Three different atoms in a one-dimensional trap

Atoms A, B and C of masses 6, 1 and 1 move on a continuous line, each in a harmonic trap with ħ = ω = 1. Pairs repel by gδ(x − x′), with g(AB) = 5, g(AC) = 2 and g(BC) = 3. E is the lowest level of odd parity of the internal motion, without the centre of mass's ½.

Bounds are rounded outwards (lower ones down, upper ones up). Gaps come from the printed numbers.

In mass-scaled coordinates this is a plane oscillator, where a pair of reduced mass μ makes a δ line of strength γ = g√μ: 5√(6/7) = 4.6291 for AB, 2√(6/7) = 1.8516 for AC and 3√(1/2) = 2.1213 for BC. Each ordering fills a wedge of angle φ, with cos²φ = (6/7) × (6/7)/6² = 1/49 (81.79°) for BAC, cos²φ = (6/7) × (1/2)/1² = 3/7 (49.11°) for ABC and cos²φ = (6/7) × (1/2)/1² = 3/7 (49.11°) for ACB. Free levels are 2, 2, 4, 4, 4, 4, 6, 6, …, and hard cores on all three pairs give 1 + 180°/81.79° in BAC, so 2 ≤ E ≤ 3.201.

In the free states with (1, 0) and (0, 1) quanta along and across AB, √π V = 4.6291 × [[1, 0], [0, 0]] + 1.8516 × [[1/49, 0.1414], [0.1414, 48/49]] + 2.1213 × [[3/7, −0.4949], [−0.4949, 4/7]] ≈ [[5.576, −0.788], [−0.788, 3.026]], with eigenvalues 2.802 and 5.800, so first order estimates 2 + 2.802/√π = 3.581, beyond even the hard-core value.

Weinstein weakens each line by letting it act on only n Hermite modes. With G their free resolvent, each negative eigenvalue of 1/γ + G(ε) is a level lifted above ε. Take ε = 2.77 and the mode x exp(−x²/2), which leaves 1.27 for the motion across. On one line G = Γ(−0.385)/2Γ(0.115) = −0.2300. Between lines whose directions differ by θ, √π G = Σⱼ C(2j, j) 4⁻ʲ cos²ʲ⁻¹θ (cos²θ − 2j sin²θ)/(2j + 2 − ε):
AB and AC, θ = 81.79°: √(1/49) × [−1/0.77 − (95/98)/1.23 − (573/19208)/3.23 − 0.000762/5.23 − 1.82×10⁻⁵/7.23 + …], so the whole series gives G = −0.1690
AB and BC, θ = 49.11°: √(3/7) × [−1/0.77 − (5/14)/1.23 − (117/392)/3.23 − (135/784)/5.23 − 0.0892/7.23 + …], so G = −0.6407
AC and BC, θ = 180° − 49.11°: −√(3/7) × [−1/0.77 − (5/14)/1.23 − (117/392)/3.23 − (135/784)/5.23 − 0.0892/7.23 + …], so G = 0.6407.
On AB, AC and BC, 1/γ + G = [[0.2160 − 0.2300, −0.1690, −0.6407], [−0.1690, 0.5401 − 0.2300, 0.6407], [−0.6407, 0.6407, 0.4714 − 0.2300]], with eigenvalues −0.648, −0.012 and 1.20. Of two free levels under 2.77, none can stay, so E ≥ 2.77. At 2.82, [[0.042, −0.165, −0.617], [−0.165, 0.366, 0.617], [−0.617, 0.617, 0.298]] lifts one of two, too few.

Rayleigh–Ritz with polynomials in each wedge's polar coordinates gives upper bounds. Gaps are relative to the shift from 2, about 0.783.
n | trial functions | lower | upper | gap | time
1 | 6 | 2.77 | 2.98 | 27% | 0.11 s
2 | 18 | 2.7823 | 2.7861 | 0.49% | 0.12 s
4 | 60 | 2.782652 | 2.782717 | 0.0083% | 0.16 s
8 | 126 | 2.782701 | 2.782713 | 0.0015% | 0.24 s
16 | 270 | 2.7827100 | 2.7827120 | 0.00026% | 0.51 s
32 | 432 | 2.78271158 | 2.78271197 | 5.0×10⁻⁵% | 1.1 s
So 2.78271158 ≤ E ≤ 2.78271197. Eight modes give 2.190 without AB (whose trial ⟨V⟩ is 0.077), 2.225 without AC (whose trial ⟨V⟩ is 0.232) and 2.514 without BC (whose trial ⟨V⟩ is 0.015).

The same methods enclose the other low levels of this symmetry.
level | free | bounds (lower at n = 8) | all cores hard
second | 2 | [3.467935, 3.468014] | 1 + 180°/49.11° ≈ 4.665 in ABC
third | 4 | [4.346577, 4.346580] | 1 + 180°/49.11° ≈ 4.665 in ACB
fourth | 4 | [4.726410, 4.726444] | 3 + 180°/81.79° ≈ 5.201 in BAC
fifth | 4 | [4.986781, 4.986784] | 1 + 360°/81.79° ≈ 5.402 in BAC
sixth | 4 | [5.36023, 5.36057] | 3 + 180°/49.11° ≈ 6.665 in ABC

Scaling all couplings:
g(AB), g(AC), g(BC) | lower at n = 16 | upper
0.5, 0.2, 0.3 | 2.1464419 | 2.1464420
2.5, 1, 1.5 | 2.5424577 | 2.5424585
10, 4, 6 | 2.9701985 | 2.9702017
50, 20, 30 | 3.1528661 | 3.1528709